Lowest level of a quantum-well structure with 250 meV barriers

In this cross-section the outer rectangles reach to infinity. The inner columns are 4 and 4 nm wide, and the inner rows, from the top, 5 and 3 nm high.

  1   [2]   3    4
 [5]  [6]  [7]   8
  9  [10] [11]  12
 13   14   15   16

Brackets mark the well material, with V = 0 and effective mass m = 0.067. Elsewhere V = 250 meV and m = 0.092. Bound the lowest level E of −∇·c∇ + V in the plane, where c = (38.1/m) meV·nm², and its binding energy below the continuum of the quantum wells. Then bound the probabilities of some well-occupied rectangles.

Bounds, including those on the binding energy and probabilities, are rounded outwards (lower ones down, upper ones up). Gaps, binding energies and the probabilities' ranges come from the printed bounds.

In meV and nm, c = 568.7 in the well and 414.1 outside. Motion along any one column or row costs at least that line's one-dimensional lowest level ε.

line | well widths | ε ≥
column 1, 5, 9, 13 | 5 nm | 75.8
column 2, 6, 10, 14 | unbounded | 0
column 3, 7, 11, 15 | 8 nm | 41.9
column 4, 8, 12, 16 | no well | 250
row 1, 2, 3, 4 | 4 nm | 96.2
row 5, 6, 7, 8 | unbounded | 0
row 9, 10, 11, 12 | 8 nm | 41.9
row 13, 14, 15, 16 | no well | 250

The outermost lines put the continuum's edge between 75.800 and 75.801. With ε as the potential along the other axis, and the smaller c throughout, the adiabatic bound is E ≥ 41.5 by columns and 39.0 by rows. Hard walls around an 8×8 nm rectangle give E ≤ 568.7×π²/32 ≤ 175.5, too high to show binding.

Hersch's method gives each shared border its own number p, and adds p∫ψ² over that border to the energy on one side and −p∫ψ² on the other, which changes nothing in total. Each rectangle then separates into intervals with these Robin coefficients at their ends (c∂ψ/∂n + pψ = 0), and E is at least the lowest rectangle's level. The table gives each interval's two coefficients and its ground state, with rounded constants and coordinates measured within the rectangle, and adds up the exact levels, each rounded down.

rectangle | x ends: ground state | y ends: ground state | level ≥
1 | (open, −170): exp(0.410x) | (−220, open): exp(−0.531y) | 250 − 69.8 − 116.9 = 63.3
2 | (170, 210): cos(0.368x − 0.68) | (−100, open): exp(−0.176y) | 76.8 − 17.6 = 59.2
3 | (−210, 180): cosh(0.508(4−x) + 1.3) | (−185, open): exp(−0.447y) | 250 − 107.1 − 82.7 = 60.2
4 | (−180, open): exp(−0.435x) | (−215, open): exp(−0.519y) | 250 − 78.3 − 111.7 = 60.0
5 | (open, −70): exp(0.123x) | (245, 220): cos(0.347y − 0.89) | −8.7 + 68.3 = 59.6
6 | (70, 55): cos(0.226x − 0.50) | (75, 100): cos(0.233y − 0.52) | 29.0 + 30.7 = 59.7
7 | (−55, 305): sin(0.190(4−x) + 0.34) | (65, 185): cos(0.261y − 0.41) | 20.4 + 38.8 = 59.2
8 | (−305, open): exp(−0.736x) | (45, 215): sin(0.286(5−y) + 0.50) | 250 − 224.7 + 33.8 = 59.1
9 | (open, −135): exp(0.326x) | (215, −245): cosh(0.594y + 1.4) | 250 − 44.1 − 146.1 = 59.8
10 | (135, 30): cos(0.245x − 0.77) | (305, −75): sin(0.213y + 0.38) | 34.2 + 25.7 = 59.9
11 | (−30, 295): sin(0.232(4−x) + 0.42) | (295, −65): sin(0.231y + 0.42) | 30.5 + 30.2 = 60.7
12 | (−295, open): exp(−0.712x) | (195, −45): sin(0.225y + 0.45) | 250 − 210.2 + 20.9 = 60.7
13 | (open, −180): exp(0.435x) | (open, −215): exp(0.519y) | 250 − 78.3 − 111.7 = 60.0
14 | (180, 25): cos(0.294x − 0.98) | (open, −305): exp(0.736y) | 250 + 35.8 − 224.7 = 61.1
15 | (−25, 200): sin(0.219(4−x) + 0.43) | (open, −295): exp(0.712y) | 250 + 19.8 − 210.2 = 59.6
16 | (−200, open): exp(−0.483x) | (open, −195): exp(0.471y) | 250 − 96.6 − 91.9 = 61.5

Hence E ≥ 59.1, set by rectangle 8. Subdividing tightens this. Each row below uses the optimal p on its grid for the lower bound, and Rayleigh–Ritz with piecewise biquadratic functions for the upper one. Those end in exponential tails.

parts per inner side | per open side | numbers p | lower | upper | gap/binding | time
1 | 1 | 24 | 59.83 | 65.28 | 39% | 7 ms
2 | 2 | 112 | 61.37 | 62.05 | 4.9% | 20 ms
4 | 4 | 480 | 61.66 | 61.83 | 1.2% | 50 ms
8 | 8 | 1984 | 61.763 | 61.805 | 0.30% | 0.2 s
16 | 17 | 8580 | 61.792 | 61.803 | 0.079% | 1.0 s

It binds by 13.997 to 14.009 meV (the table divides by the first), where the adiabatic bound allows 34.4 and the certificate 16.8.

Add a potential ±v where the ground state has probability P. As a trial state it gives E(±v) ≤ E ± vP, so with E ≤ 61.803, Hersch's lower bounds on E(+v) and E(−v) confine P.

place | v | E(+v) ≥ | E(−v) ≥ | proved range of P | best trial state
6 | 5 | 63.283 | 60.194 | 29.6% to 32.2% | 30.9%
5 | 2 | 62.180 | 61.323 | 18.8% to 24.0% | 21.4%
7 | 5 | 62.518 | 60.963 | 14.3% to 16.8% | 15.5%
2 | 5 | 62.210 | 61.277 | 8.1% to 10.6% | 9.3%
the barrier | 5 | 62.190 | 61.328 | 7.7% to 9.5% | 8.6%